Completing the square for a quartic double well

A particle on the line has H = −d²/dx² + V with V = x⁴/4 + x³ − x/2 (ħ²/2m = 1). E₀ is its lowest energy. Bound E₀ from below by factorizing H, and from above by a trial state.

Bounds are rounded outwards (lower ones down, upper ones up). Gaps, and the percentages by which bounds miss, come from the rounded numbers as printed.

For real W(x), integrating ‖ψ′ + Wψ‖² by parts gives H = A†A + U, with A = d/dx + W and U = V + W′ − W². As A†A ≥ 0, E₀ ≥ inf U, and a number lies under U if the difference can be written with no negative term.

With W = ax², U = (1/4 − a²)x⁴ + x³ + (2a − 1/2)x, and inf U is largest near a = −0.0390. For W = −x²/20,
  W′ = −x/10 and W² = x⁴/400
  U = 99x⁴/400 + x³ − 3x/5
  U + 27/5 = 99x⁴/400 + x³ − 3x/5 + 27/5 = (x + 3)²[(99/400)(x − 97/99)² + 6631/19800] + (11/100)(x + 3/2)² ≥ 0
so E₀ ≥ −27/5 = −5.4.

With W = bx² + a, U = (1/4 − b²)x⁴ + x³ − 2abx² + (2b − 1/2)x − a², and inf U is largest near a = 1.92 and b = −0.250. For W = 11/6 − x²/4,
  W′ = −x/2 and W² = x⁴/16 − 11x²/12 + 121/36
  U = 3x⁴/16 + x³ + 11x²/12 − x − 121/36
  U + 59/15 = 3x⁴/16 + x³ + 11x²/12 − x + 103/180 = (3/16)(x² + 8x/3 − 6/5)² + (1/30)(x + 3)² + 1/450 ≥ 0
so E₀ ≥ −59/15 > −3.94.

Upper bound. The mean energy of any trial state is at least E₀. Take ψ = φ = e^(−(x + 11/4)²), so that ψ′/φ = −2x − 11/2. Averaging over the normalized φ², x is Gaussian with mean −11/4 and variance 1/4, so ⟨x⟩ = −11/4, ⟨x²⟩ = 125/16, ⟨x³⟩ = −1463/64 and ⟨x⁴⟩ = 17593/256. Then
  kinetic = ⟨4x² + 22x + 121/4⟩ = 125/4 − 121/2 + 121/4 = 1
  potential = ⟨x⁴/4 + x³ − x/2⟩ = 17593/1024 − 1463/64 + 11/8 = −4407/1024
and E₀ ≤ 1 − 4407/1024 = −3383/1024 < −3.30.

So −3.94 ≤ E₀ ≤ −3.30, a gap of 33% of the zero-point energy (1.92). Numerically (uncertified) E₀ ≈ −3.343. On the same scale the lower bounds −5.40 and −3.94 miss it by 107% and 31%, and the upper by 2.2%. In the numerical state, and for the last W, ⟨A†A⟩ makes up 11% of E₀ + 59/15 and ⟨U + 59/15⟩ the other 89%.